Ground-state bootstrap of an anharmonic well in a magnetic field

A spinless particle of unit mass and charge moves in ℝ², with ħ = 1, in a uniform field B = 3 across the plane. H = ½(p − A)² + V, with A = ½B(−y, x) and
  V = 0.5(x² − 1)² + 2y² + 3x²y².
Bound the ground energy E₀ on both sides.

Bounds, including those on trial energies, are rounded outwards (lower ones down, upper ones up). Widths, growth factors and percentages come from the printed numbers, and keep two significant digits.

Expanded,
  H = 0.5p_x² + 0.5p_y² − 1.5xp_y + 1.5yp_x + 0.5x⁴ + 3x²y² + 0.125x² + 3.125y² + 0.5.
Means are averaged over the symmetries (x, y) → (−x, −y); y → −y with complex conjugation. The equations of motion are
  i[H, x] = p_x + 1.5y
  i[H, y] = p_y − 1.5x
  i[H, p_x] = 1.5p_y − 2x³ − 6xy² − 0.25x
  i[H, p_y] = −1.5p_x − 6x²y − 6.25y
and stationarity gives
  O = xy: ⟨xp_y⟩ + ⟨yp_x⟩ − 1.5⟨x²⟩ + 1.5⟨y²⟩ = 0
  O = xp_x: ⟨p_x²⟩ + 1.5⟨xp_y⟩ + 1.5⟨yp_x⟩ − 2⟨x⁴⟩ − 6⟨x²y²⟩ − 0.25⟨x²⟩ = 0
  O = yp_y: ⟨p_y²⟩ − 1.5⟨xp_y⟩ − 1.5⟨yp_x⟩ − 6⟨x²y²⟩ − 6.25⟨y²⟩ = 0
No operator lowers the ground energy, so ⟨O†[H, O]⟩ ≥ 0:
  O = x − iy: −⟨xp_y⟩ + ⟨yp_x⟩ + 1.5⟨x²⟩ + 1.5⟨y²⟩ + 1 ≥ 0
  O = p_x + ip_y: −1.5⟨p_x²⟩ − 1.5⟨p_y²⟩ + 2⟨x³p_y⟩ − 6⟨x²yp_x⟩ + 6⟨xy²p_y⟩ + 0.25⟨xp_y⟩ − 6.25⟨yp_x⟩ + 6⟨x²⟩ + 3⟨y²⟩ + 3.25 ≥ 0
  O = p_x − ip_y: 1.5⟨p_x²⟩ + 1.5⟨p_y²⟩ − 2⟨x³p_y⟩ + 6⟨x²yp_x⟩ − 6⟨xy²p_y⟩ − 0.25⟨xp_y⟩ + 6.25⟨yp_x⟩ + 6⟨x²⟩ + 3⟨y²⟩ + 3.25 ≥ 0
  O = p_x − ix: −⟨p_x²⟩ + 1.5⟨xp_y⟩ − 1.5⟨yp_x⟩ − 2⟨x⁴⟩ − 6⟨x²y²⟩ + 2.75⟨x²⟩ + 3⟨y²⟩ + 0.625 ≥ 0
  O = p_y − iy: −⟨p_y²⟩ + 1.5⟨xp_y⟩ − 1.5⟨yp_x⟩ − 6⟨x²y²⟩ + 3⟨x²⟩ − 6.25⟨y²⟩ + 3.625 ≥ 0
Products of x and p are Weyl-ordered.

The lowest Landau level and V ≥ 0 give E₀ ≥ 1.5. With mixed moments, H equals 1.8 + 3x²y² + Σ v†Gv, where the positive pivots of G's Gaussian elimination show that it is a sum of squares:
  v = (x², 1), G = [0.5, −0.5225; −0.5225, 0.583], pivots ≈ 0.50, 0.037
    v†Gv = 0.5x⁴ − 1.045x² + 0.583
  v = (p_y, ip_x, iy, x), G = [0.5, −0.396, −1.2, −0.75; −0.396, 0.5, 0.75, 0.683; −1.2, 0.75, 3.125, 1.7; −0.75, 0.683, 1.7, 1.17], pivots ≈ 0.50, 0.19, 0.030, 0.0019
    v†Gv = 0.5p_x² + 0.5p_y² − 1.5xp_y + 1.5yp_x + 1.17x² + 3.125y² − 1.883
So E₀ ≥ 1.8.

By themselves, squares O†O with O above weight 2 add nothing, since their leading terms can't cancel. They count in the rows that impose both ⟨O†O⟩ ≥ 0 and ⟨O†[H, O]⟩ ≥ 0. The weights are 1 for x and y and 2 for each momentum. The table has the least and greatest ⟨H⟩ that the constraints allow, for all O up to a weight, from exactly checked semidefinite duals. The width between them is relative to E₀ − min V ≈ 2.43.

constraints | free moments | lower | upper | width | seconds
squares only | 9 | 1.84 | none | — | 0.04
both, weight 2 | 7 | 1.84 | 3.06 | 0.50 | 0.06
both, weight 3 | 15 | 2.4244 | 2.495 | 0.029 | 0.09
both, weight 4 | 24 | 2.428696 | 2.42933 | 2.6×10⁻⁴ | 0.2
both, weight 5 | 39 | 2.42873943 | 2.4287420 | 1.1×10⁻⁶ | 0.8

A trial state with 46 oscillator states a mode gives E₀ ≤ 2.42873958. With constraints left out at weight 4, each bound's distance from the opposite end of the best interval, [2.42873943, 2.42873958], grows by the factor in brackets:

restriction | lower | upper
momenta appear in no product | 2.391 (×870) | 2.74 (×530)
no product of two momenta | 2.42836 (×8.7) | 2.4305 (×3.0)
no O above weight 2 mixes variables | 2.414 (×340) | 2.490 (×100)
⟨O†[H, O]⟩ ≥ 0 only to weight 3, stationarity kept | 2.4244 (×100) | 2.495 (×110)
⟨O†O⟩ only to weight 3 | 2.4274 (×31) | 2.447 (×31)

With ⟨H⟩ at most the trial state's energy, the constraints bound other means, beside uncertified values.

mean of | certified at weight 4 | an optimum with squares only
L = xp_y − yp_x | [0.16839, 0.16905] | 1.00
x² + y² | [0.55295, 0.55342] | 1.19
x² − y² | [0.24795, 0.24852] | 0.89
(x² + y²)² | [0.60517, 0.60566] | not fixed

The trial states (x + iy)ᵐ exp(−(x² + y²)/4v) have energies
  m = 0: 0.25/v + 0.5 + 3.25v + 4.5v² ≤ 2.570 at v = 0.22
  m = 1: 0.5/v − 1 + 6.5v + 13.5v² ≤ 3.340 at v = 0.2
At B = 0, weight 4 and a trial state put the ground energy in [1.875778, 1.875854], so the diamagnetic shift is in [0.5528854, 0.5529616]. Keeping the zero-field state adds B²⟨x² + y²⟩/8 ≈ 0.730, which is 32% above the shift's upper bound. In other fields, at weight 4:

B | E₀ | ⟨xp_y − yp_x⟩
1.5 | [2.0263, 2.0279] | [0.0738, 0.0758]
4.5 | [2.98690, 2.98703] | [0.3020, 0.3035]
6 | [3.6262, 3.6274] | [0.498, 0.509]